# Onsager's bound, improved by the squares of the random-phase approximation: 6 electrons in 4 orbitals of nitrosamine

Nitrosamine (H₂N₂O, SMILES NN=O, with its heavy atoms numbered from the left). Bond lengths in Å: N2–O 1.22. We keep 6 electrons in 4 localized RHF/6-31G orbitals, and freeze the other 18. Filled in the mean field: 1 = sp(N2), 2 = σ(N2–O), 3 = π(N2–O). Empty: 4 = σ*(N2–O).

H = Σ h_pq E_pq + ½ Σ (pq|rs) (E_pq E_rs − δ_qr E_ps), where E_pq = a†_p↑ a_q↑ + a†_p↓ a_q↓. It is defined by these rounded integrals, in units of 10 millihartree, with h_pq = h_qp and (pq|rs) = (qp|rs) = (rs|pq). Any others are zero.
h11 = −332, h22 = −436, h33 = −317, h44 = −290, h12 = −17, h14 = −12, h24 = −10
(11|11) = 81, (11|22) = 52, (11|33) = 42, (11|44) = 54, (22|22) = 89, (22|33) = 62, (22|44) = 80, (33|33) = 59, (33|44) = 60, (44|44) = 77
(12|12) = 2, (13|13) = 2, (14|14) = 4, (23|23) = 6, (24|24) = 21, (34|34) = 3
(11|12) = 2, (11|14) = −2, (11|24) = 13, (22|14) = 5, (22|24) = −2, (33|14) = 4, (33|24) = −7, (44|14) = 4, (44|24) = −3
(12|14) = 2, (12|24) = 2, (13|23) = 1, (13|34) = 1, (14|24) = −2, (23|34) = −1

Proved bounds are rounded outwards, the gaps between them come from the printed numbers, and a number after “at most” is rounded up. Means, estimates and other approximate numbers below are rounded one at a time, so a list of them can miss its exact total in the last digit, and one that shows as zero may just be small. The bounds and gains that are used to compare choices come from unrounded coefficients, so a proof with rounded ones can differ from them. Choices that are combined are tuned again together, so their gains do not simply add.

The aim is to bound the lowest energy E of 6 electrons from below, by writing H as nonnegative operators plus a one-electron operator. Write E12 for E_pq with p = 1 and q = 2, n1 = E11, T12 = E12 + E21 and |A|² = A†A.

## The repulsion as a sum of squares

Measure the densities from their mean-field values: δn1 = n1 − 2, δn2 = n2 − 2, δn3 = n3 − 2 and δn4 = n4. Let X_pq be δn_p for p = q and T_pq for p < q, and W = ½ Σ (pq|rs) X_pq X_rs, summed over p ≤ q and r ≤ s. Then H − W = Σ h_pq E_pq + J − S. Here J is the mean field's Hartree potential less its Hartree energy, and S = ½ Σ (pr|rq) E_pq is the self-interaction:
J = −1082 + 350 n1 + 406 n2 + 326 n3 + 388 n4 + 4 T12 + 14 T14 + 8 T24
S = 44.5 n1 + 59 n2 + 35 n3 + 52.5 n4 + 0.5 T12 + 2.5 T14 − 2 T24

Completing the square in each X in turn (a Cholesky factorization) writes W as a sum of squares of Hermitian operators, whose weights are all positive: δn1 41, δn2 28, δn3 7.6, δn4 1.6, T12 0.95, T13 1.0, T14 0.30, T23 2.8, T24 4.3, T34 1.0. Dropping W, as Onsager did, leaves
H ≥ −1082 − 26.5 n1 − 89 n2 − 26 n3 + 45.5 n4 − 13.5 T12 − 0.5 T14
A one-electron operator is least when the lowest eigenvectors of its matrix are filled with two electrons each. Its eigenvalues, rounded down, are −91.8, −26, −23.72 and 45.5, so E ≥ −1082 − 2·91.8 − 2·26 − 2·23.72 = −1365.04. Here and below, weights and slacks are shown rounded, but the weights' signs and the bounds on the eigenvalues were checked in exact arithmetic.

## A trial state

H is small enough to diagonalize numerically, so we use the ground state and its energy to choose a short trial state, allowing up to seven configurations and 26 determinants in all. For an upper bound, mix these configurations, where |↑↓22⟩ means a†_1↑ a†_2↓ a†_3↑ a†_3↓ a†_4↑ a†_4↓ acting on the vacuum, and so on:
φ1 = |2220⟩
φ2 = |2022⟩
φ3 = |↑↓22⟩ − |↓↑22⟩
φ4 = |0222⟩
The determinant |2220⟩ has the energy −2·332 − 2·436 − 2·317 + 81 + 89 + 59 + 4·52 + 4·42 + 4·62 − 2·2 − 2·2 − 2·6 = −1337. By the Slater–Condon rules, the lower triangle of ⟨φi|H + 1337|φj⟩ is
φ1: 0
φ2: 21, 282
φ3: 4, −28, 444
φ4: 4, 2, −32, 224
Take ψ = 50 φ1 − 4 φ2 − φ3 − φ4. Then ⟨ψ|H + 1337|ψ⟩ = −4292 and ⟨ψ|ψ⟩ = 2519, so E ≤ −1337 − 4292/2519 ≤ −1338.70.

## Where the slack is

Dropping W treats every X as if it could stay at zero. But in |2220⟩ a transition density T_ia, from an orbital i to an emptier orbital a, has ⟨T_ia²⟩ = n_i − n_a, so the loss should be near ½ Σ (n_i − n_a)(ia|ia) = 4 + 21 + 3 = 28. The bounds are in fact about 26.34 apart, of which ⟨W⟩ in ψ is 24.47, and 1.86 is the one-electron operator's mean in ψ above its minimum. Rounding accounts for the remaining 0.01.

## Squares that nearly vanish on the ground state

The de-excitation E_ia gives zero on the mean-field state, so a square built around it wastes little. With a little T_ia added, w E_ia + c T_ia = (w + c) E_ia + c E_ai has the form of an annihilation operator of the random-phase approximation. For any C = Σ c_pq X_pq and w > 0,
|w E_ia + C|²/w = w E_ai E_ia + ½ (T_ia C + C T_ia) + C²/w + ½ [E_ai − E_ia, C].
The two middle terms come out of W. The commutator is a one-electron operator, by [E_pq, E_rs] = δ_qr E_ps − δ_ps E_rq. The first term has to be paid for by the gap between the two orbitals' levels, which are the coefficients of n_i and n_a in the bound on H above. The operator E_ai E_ia is at most 2, and vanishes if a is empty or i is full, so for any split w = u + v with u, v ≥ 0,
2u (2 − n_i) + 2v n_a − w E_ai E_ia ≥ 0.
Subtracting this from H raises level i by 2u and lowers level a by 2v. For an estimate take C = c T_ia alone. It uses up the term ½ K T_ia² of W, where K = (ia|ia), when c + c²/w = K/2, and its commutator c (n_a − n_i) then gains c for each electron that i has more than a. The levels meet when 2w + 2c reaches their gap Δ, which gives c = KΔ/(2K + 2Δ).

| excitation i → a | K | Δ | c | w | estimated gain |
| --- | --- | --- | --- | --- | --- |
| 1 → 4 | 4 | 72 | 1.9 | 34.1 | 3.8 |
| 2 → 4 | 21 | 134.5 | 9.1 | 58.2 | 18.2 |
| 3 → 4 | 3 | 71.5 | 1.44 | 34.3 | 2.9 |

Excitations that share an orbital have to share its distance from the Fermi level, so begin with the best set that share none, leaving out any that gains under a tenth as much as the largest. That is 2 → 4 alone, for an estimated gain of 18.2. Once T_ia² is used up, W can stay positive only if its other terms with T_ia go too. So each further X_pq enters C with about (ia|pq)/(1 + 2c/w), less whatever any other squares already take of that coupling. Since all the levels have to fit around one Fermi level, we take w and its split into u and v from a numerical optimization of every coefficient, and then tune them to suit this rule for C.

For 2 → 4 take u = 56 and v = 0:
224 − 112 n2 − 56 E42E24 ≥ 0
|56 E24 + C24|²/56 ≥ 0, with C24 = 9.03 T24 + 9.8 δn1 − 1.5 δn2 − 5.3 δn3 − 2.3 δn4 + 1.5 T12 − 1.5 T14
½ [E42 − E24, C24] = −9.03 n2 + 9.03 n4 + 0.75 T12 + 0.75 T14 + 0.4 T24

Subtract all these nonnegative operators from H. An exact Cholesky factorization confirms that what remains of W is still a sum of squares. Its terms in the T_ia² are roughly
2.0 T14² + 0.014 T24² + 1.5 T34²
Dropping it leaves
H ≥ −1306 − 26.5 n1 + 32.03 n2 − 26 n3 + 36.47 n4 − 14.25 T12 − 1.25 T14 − 0.4 T24
Its eigenvalues, rounded down, are −29.82, −26, 35.3 and 36.5, so E ≥ −1306 − 2·29.82 − 2·26 + 2·35.3 = −1347.04.

The lower bound is at most 8.34 below the upper bound. Evaluating each nonnegative part in ψ shows where that slack lies.

| part | slack |
| --- | --- |
| the bound on E42E24 | 0.76 |
| the square for 2 → 4 | 0.52 |
| what remains of W | 6.92 |
| the one-electron part | 0.15 |
| rounding of the total and of the rows above | −0.01 |

## What to add next

- A square for another excitation takes its exchange integral out of W, but competes for the same gaps.
- The bound on E_ai E_ia is loose when both electrons have moved from i to a. Squares of pair operators can put that slack to use. A plain square leaves a loss of K − 2c = K²/(K + Δ), which is roughly twice the pair's true correlation energy, so they should win back about half of that.
- Any sum q of the δn is an integer, so q(q + 1) ≥ 0 and q(q − 1) ≥ 0. Subtracting a multiple of the first spends some of W to lower those orbitals' levels, and of the second to raise them, which can leave more room for u and v.
- A leftover term in T_ia lets the one-electron part mix i and a without paying any repulsion. Centring the squares on another density adds that density's potential, which can cancel the term.

With every coefficient optimized numerically, the inequalities used so far would give about −1346.95. The table has a selection of candidates. The last column is how much each candidate would add to that, optimized in the same way (computed, not proved).

| candidate | evidence | gain |
| --- | --- | --- |
| a square for 1 → 4 | what remains of W's T14² term is 3.7 in ψ, and level 4 is now 63.0 above level 1 | 2.91 |
| a square for 3 → 4 | what remains of W's T34² term is 3.0 in ψ, and level 4 is now 62.5 above level 3 | 2.70 |
| pair squares for 2 → 4 | ½ K²/(K + Δ) ≈ 1.42 | 1.21 |
| a downward shift of levels 2 and 4 | now at 32.0 and 36.5 | 0.00 |
| an upward shift of levels 2 and 4 | now at 32.0 and 36.5 | 0.00 |
| new centres | T24 has the coefficient −0.4, and level 4 is now 4.4 above level 2 | 0.01 |

Go through the best candidates in order of gain, keeping each that still adds enough to those already kept, up to three now and two more in a second and last round. What counts as enough is set afresh in each round, from its best gain and the distance to the upper bound. Take a square for 1 → 4, a square for 3 → 4 and pair squares for 2 → 4, for a bound of about −1339.58.

After that the others would add: a downward shift of levels 2 and 4, 0.00; an upward shift of levels 2 and 4, 0.02; new centres, 0.20.

Take new centres as well, for a bound of about −1339.38.

## The improved proof

Start again from Onsager's form of H, with new weights and with operators D in place of the C. The weights are found as before, and the D follow the same rule as the C. With that rule and the rounding, the proof can fall short of the optimized bound.

With the pair operator P_p = a_p↓ a_p↑, the bound on E_ai E_ia still holds after subtracting 2u |P_i†|² + 2v |P_a|². Put in their place 2u |P_i† + t P_a†|² + 2v |P_a + t P_i|², which nearly vanish if −t is near the amplitude for moving the pair from i to a. Since 2 (P_a†P_i + P_i†P_a) = T_ia² − 2 E_ai E_ia + n_a − n_i, 2|P_i|² ≤ n_i and 2|P_a†|² ≤ 2 − n_a, that gives
2u (2 − n_i) + 2v n_a + ½ s (T_ia² + n_a − n_i) + u t² (2 − n_a) + v t² n_i − w E_ai E_ia ≥ 0,
where s = 2 (u + v) t and w = u + v + s. We round u t² and v t² up.

For 2 → 4 take u = 50.4, v = 0 and s = 8.7, so that t ≈ 0.09:
202.36 − 105.15 n2 + 3.97 n4 + 4.35 T24² − 59.1 E42E24 ≥ 0
|59.1 E24 + D24|²/59.1 ≥ 0, with D24 = 5.6 T24 + 10.9 δn1 − 1.5 δn2 − 5.8 δn3 − 2.4 δn4 + 1.7 T12 − 1.28 T14
½ [E42 − E24, D24] = −5.6 n2 + 5.6 n4 + 0.64 T12 + 0.85 T14 + 0.45 T24

For 1 → 4 take u = 18.6 and v = 0:
74.4 − 37.2 n1 − 18.6 E41E14 ≥ 0
|18.6 E14 + D14|²/18.6 ≥ 0, with D14 = 1.79 T14 − 1.3 δn1 + 4.1 δn2 + 3.1 δn3 + 3.3 δn4 + 1.7 T12 − 0.4 T24
½ [E41 − E14, D14] = −1.79 n1 + 1.79 n4 + 0.2 T12 − 2.3 T14 + 0.85 T24

For 3 → 4 take u = 28.6 and v = 0:
114.4 − 57.2 n3 − 28.6 E43E34 ≥ 0
|28.6 E34 + D34|²/28.6 ≥ 0, with D34 = 1.42 T34 + 0.9 T13 − 0.9 T23
½ [E43 − E34, D34] = −1.42 n3 + 1.42 n4 + 0.45 T14 − 0.45 T24

To recentre, replace each X by X − x in the D and in what remains of W, and each E_ia in its square by E_ia − x_ia/2. These squares stay nonnegative, and the commutators don't change. The x are tuned numerically along with the weights, and x_ia tends to have the opposite sign to the leftover coefficient of T_ia:
−0.02 for δn2, 0.02 for δn4, 0.02 for T12, −0.02 for T14, 0.02 for T24
The old squares minus the new ones is linear in the X, and joins the one-electron part. It is Σ (pq|rs) x_pq (X_rs − ½ x_rs) + ½ Σ (w − 2s) x_ia (T_ia − ½ x_ia). That comes to
0.38657 + 0.38 n1 − 0.32 n2 − 0.26 n3 − 0.2 n4 + 0.04 T12 − 0.286 T14 + 0.897 T24

Subtract all these nonnegative operators from H. An exact Cholesky factorization confirms that what remains of W is still a sum of squares. Its terms in the T_ia² are roughly
0.010 T14² + 0.011 T24² + 0.0095 T34²
Dropping it leaves
H ≥ −1472.77343 + 12.87 n1 + 21.43 n2 + 32.36 n3 + 32.52 n4 − 14.3 T12 + 0.214 T14 + 0.047 T24
Its eigenvalues, rounded down, are 2.22, 32.05, 32.36 and 32.53, so E ≥ −1472.77343 + 2·2.22 + 2·32.05 + 2·32.36 = −1339.51343.

The lower bound is at most 0.82 below the upper bound. Evaluating each nonnegative part in ψ shows where that slack lies.

| part | slack |
| --- | --- |
| the bound on E42E24 | 0.05 |
| the square for 2 → 4 | 0.02 |
| the bound on E41E14 | 0.03 |
| the square for 1 → 4 | 0.21 |
| the bound on E43E34 | 0.00 |
| the square for 3 → 4 | 0.14 |
| what remains of W | 0.23 |
| the one-electron part | 0.13 |
| rounding of the total and of the rows above | 0.01 |

## Result

So, rounding outwards, −1339.52 ≤ E ≤ −1338.70 is proved for this Hamiltonian. The window is 0.82 wide (about 8.2 millihartree), against the 1.7 by which the upper bound lies below the mean-field determinant. Diagonalizing in floating point gives E ≈ −1338.78, which isn't part of the proof.

# The same method for one N–O σ bond and two lone pairs of nitrosamine with its N2–O bond stretched to 1.90 Å

Nitrosamine (H₂N₂O, SMILES NN=O, with its heavy atoms numbered from the left), with its N2–O bond stretched from 1.22 to 1.90 Å. We keep 6 electrons in 4 localized RHF/6-31G orbitals, and freeze the other 18. Filled in the mean field: 1 = sp(N2), 2 = σ(N2–O), 3 = p(O). Empty: 4 = σ*(N2–O).

H = Σ h_pq E_pq + ½ Σ (pq|rs) (E_pq E_rs − δ_qr E_ps), where E_pq = a†_p↑ a_q↑ + a†_p↓ a_q↓. It is defined by these rounded integrals, in units of 10 millihartree, with h_pq = h_qp and (pq|rs) = (qp|rs) = (rs|pq). Any others are zero.
h11 = −304, h22 = −305, h33 = −246, h44 = −256, h12 = −24, h14 = −7, h24 = −10
(11|11) = 80, (11|22) = 54, (11|33) = 25, (11|44) = 33, (22|22) = 68, (22|33) = 37, (22|44) = 47, (33|33) = 77, (33|44) = 66, (44|44) = 72
(12|12) = 5, (14|14) = 1, (23|23) = 1, (24|24) = 12, (34|34) = 3
(11|12) = −2, (11|14) = −1, (11|24) = 13, (22|12) = 5, (22|14) = 2, (22|24) = 11, (33|12) = 2, (33|14) = 2, (33|24) = −14, (44|12) = 3, (44|14) = 2, (44|24) = −11
(12|14) = 2, (12|24) = 1, (23|34) = −1

The aim is to bound the lowest energy E of 6 electrons from below, by writing H as nonnegative operators plus a one-electron operator.

## The repulsion as a sum of squares

Measure the densities from their mean-field values: δn1 = n1 − 2, δn2 = n2 − 2, δn3 = n3 − 2 and δn4 = n4. Then H − W = Σ h_pq E_pq + J − S.
J = −914 + 318 n1 + 318 n2 + 278 n3 + 292 n4 + 10 T12 + 6 T14 + 20 T24
S = 43 n1 + 43 n2 + 40.5 n3 + 44 n4 + 1.5 T12 + T14 + 0.5 T24

Completing the square in each X in turn (a Cholesky factorization) writes W as a sum of squares of Hermitian operators, whose weights are all positive: δn1 40, δn2 16, δn3 28, δn4 5.4, T12 1.8, T14 0.087, T23 0.50, T24 0.62, T34 1.0. Dropping W, as Onsager did, leaves
H ≥ −914 − 29 n1 − 30 n2 − 8.5 n3 − 8 n4 − 15.5 T12 − 2 T14 + 9.5 T24
Its eigenvalues, rounded down, are −45.84, −19.23, −8.5 and −1.95, so E ≥ −914 − 2·45.84 − 2·19.23 − 2·8.5 = −1061.14.

## A trial state

H is small enough to diagonalize numerically, so we use the ground state and its energy to choose a short trial state, allowing up to seven configurations and 26 determinants in all. For an upper bound, mix these configurations, where |↑22↓⟩ means a†_1↑ a†_2↑ a†_2↓ a†_3↑ a†_3↓ a†_4↓ acting on the vacuum, and so on:
φ1 = |2220⟩
φ2 = |2022⟩
φ3 = |2202⟩
φ4 = |↑22↓⟩ − |↓22↑⟩
The determinant |2220⟩ has the energy −2·304 − 2·305 − 2·246 + 80 + 68 + 77 + 4·54 + 4·25 + 4·37 − 2·5 − 2·1 = −1033. By the Slater–Condon rules, the lower triangle of ⟨φi|H + 1033|φj⟩ is
φ1: 0
φ2: 12, 138
φ3: 3, 1, 23
φ4: −2, −2, 0, 120
Take ψ = 50 φ1 − 4 φ2 − 6 φ3 + φ4. Then ⟨ψ|H + 1033|ψ⟩ = −3580 and ⟨ψ|ψ⟩ = 2554, so E ≤ −1033 − 3580/2554 ≤ −1034.40.

## Where the slack is

Dropping W treats every X as if it could stay at zero. But in |2220⟩ a transition density T_ia, from an orbital i to an emptier orbital a, has ⟨T_ia²⟩ = n_i − n_a, so the loss should be near ½ Σ (n_i − n_a)(ia|ia) = 1 + 12 + 3 = 16. The bounds are in fact about 26.74 apart, of which ⟨W⟩ in ψ is 14.45, and 12.29 is the one-electron operator's mean in ψ above its minimum.

## Squares that nearly vanish on the ground state

| excitation i → a | K | Δ | c | w | estimated gain |
| --- | --- | --- | --- | --- | --- |
| 1 → 4 | 1 | 21 | 0.5 | 10.0 | 1.0 |
| 2 → 4 | 12 | 22 | 3.9 | 7.1 | 7.8 |
| 3 → 4 | 3 | 0.5 | 0.21 | 0.0 | 0.4 |

Excitations that share an orbital have to share its distance from the Fermi level, so begin with the best set that share none, leaving out any that gains under a tenth as much as the largest. That is 2 → 4 alone, for an estimated gain of 7.8. Once T_ia² is used up, W can stay positive only if its other terms with T_ia go too. So each further X_pq enters C with about (ia|pq)/(1 + 2c/w), less whatever any other squares already take of that coupling.

For 2 → 4 take u = 2 and v = 0:
8 − 4 n2 − 2 E42E24 ≥ 0
|2 E24 + C24|²/2 ≥ 0, with C24 = 2.6 T24 + 3.6 δn1 + 3.1 δn2 − 3.9 δn3 − 3.1 δn4 + 0.3 T12
½ [E42 − E24, C24] = −2.6 n2 + 2.6 n4 + 0.15 T14 + 3.1 T24

Subtract all these nonnegative operators from H. An exact Cholesky factorization confirms that what remains of W is still a sum of squares. Its terms in the T_ia² are roughly
0.50 T14² + 0.020 T24² + 1.5 T34²
Dropping it leaves
H ≥ −922 − 29 n1 − 23.4 n2 − 8.5 n3 − 10.6 n4 − 15.5 T12 − 2.15 T14 + 6.4 T24
Its eigenvalues, rounded down, are −42.15, −16.7, −8.5 and −4.16, so E ≥ −922 − 2·42.15 − 2·16.7 − 2·8.5 = −1056.7.

The lower bound is at most 22.30 below the upper bound.

| part | slack |
| --- | --- |
| the bound on E42E24 | 0.03 |
| the square for 2 → 4 | 5.37 |
| what remains of W | 4.05 |
| the one-electron part | 12.85 |

## What to add next

With every coefficient optimized numerically, the inequalities used so far would give about −1056.23. The table has a selection of candidates. The last column is how much each candidate would add to that, optimized in the same way (computed, not proved).

| candidate | evidence | gain |
| --- | --- | --- |
| a square for 1 → 4 | what remains of W's T14² term is 1.0 in ψ, and level 4 is now 18.4 above level 1 | 3.54 |
| a square for 3 → 4 | what remains of W's T34² term is 2.3 in ψ, and level 4 is now 2.1 below level 3 | 0.67 |
| pair squares for 2 → 4 | ½ K²/(K + Δ) ≈ 2.12 | 2.59 |
| an upward shift of levels 2 and 4 | now at −23.4 and −10.6 | 1.62 |
| a downward shift of level 3 | now at −8.5 | 0.00 |
| new centres | T24 has the coefficient 6.4, and level 4 is now 12.8 above level 2 | 13.42 |

Take new centres, for a bound of about −1042.81. We also tried a square for 1 → 4 on top of that, but the gain was only 0.79.

After that the others would add: a square for 1 → 4, 0.79; a square for 3 → 4, 0.48; pair squares for 2 → 4, 1.12; an upward shift of levels 2 and 4, 0.68; a downward shift of level 3, 0.50.

Take pair squares for 2 → 4 as well, for a bound of about −1041.69.

## The improved proof

Start again from Onsager's form of H, with new weights and with operators D in place of the C.

For 2 → 4 take u = 6.4, v = 0 and s = 3.8, so that t ≈ 0.30:
26.74 − 14.7 n2 + 1.33 n4 + 1.9 T24² − 10.2 E42E24 ≥ 0
|10.2 E24 + D24|²/10.2 ≥ 0, with D24 = 3.13 T24 + 8.1 δn1 + 6.8 δn2 − 8.7 δn3 − 6.8 δn4 + 0.6 T12
½ [E42 − E24, D24] = −3.13 n2 + 3.13 n4 + 0.3 T14 + 6.8 T24

To recentre, replace each X by X − x in the D and in what remains of W, and each E_ia in its square by E_ia − x_ia/2. The x are tuned numerically along with the weights, and x_ia tends to have the opposite sign to the leftover coefficient of T_ia:
−0.04 for δn1, −0.1 for δn2, −0.26 for δn3, 0.42 for δn4, 0.12 for T12, 0.22 for T14, −0.08 for T24
The old squares minus the new ones is linear in the X, and joins the one-electron part. It is Σ (pq|rs) x_pq (X_rs − ½ x_rs) + ½ Σ (w − 2s) x_ia (T_ia − ½ x_ia). That comes to
−8.24696 − 2.74 n1 + 1.32 n2 + 4.8 n3 + 8.74 n4 + 1.28 T12 + 0.62 T14 − 3.544 T24

Subtract all these nonnegative operators from H. An exact Cholesky factorization confirms that what remains of W is still a sum of squares. Its terms in the T_ia² are roughly
0.50 T14² + 0.0095 T24² + 1.5 T34²
Dropping it leaves
H ≥ −948.98696 − 31.74 n1 − 10.85 n2 − 3.7 n3 − 3.72 n4 − 14.22 T12 − 1.68 T14 − 0.844 T24
Its eigenvalues, rounded down, are −39.04, −3.7, −3.66 and −3.62, so E ≥ −948.98696 − 2·39.04 − 2·3.7 − 2·3.66 = −1041.78696.

The lower bound is at most 7.39 below the upper bound.

| part | slack |
| --- | --- |
| the bound on E42E24 | 0.60 |
| the square for 2 → 4 | 1.71 |
| what remains of W | 4.87 |
| the one-electron part | 0.20 |
| rounding of the total and of the rows above | 0.01 |

## Result

So, rounding outwards, −1041.79 ≤ E ≤ −1034.40 is proved for this Hamiltonian. The window is 7.39 wide (about 74 millihartree), against the 1.4 by which the upper bound lies below the mean-field determinant. Diagonalizing in floating point gives E ≈ −1034.46, which isn't part of the proof.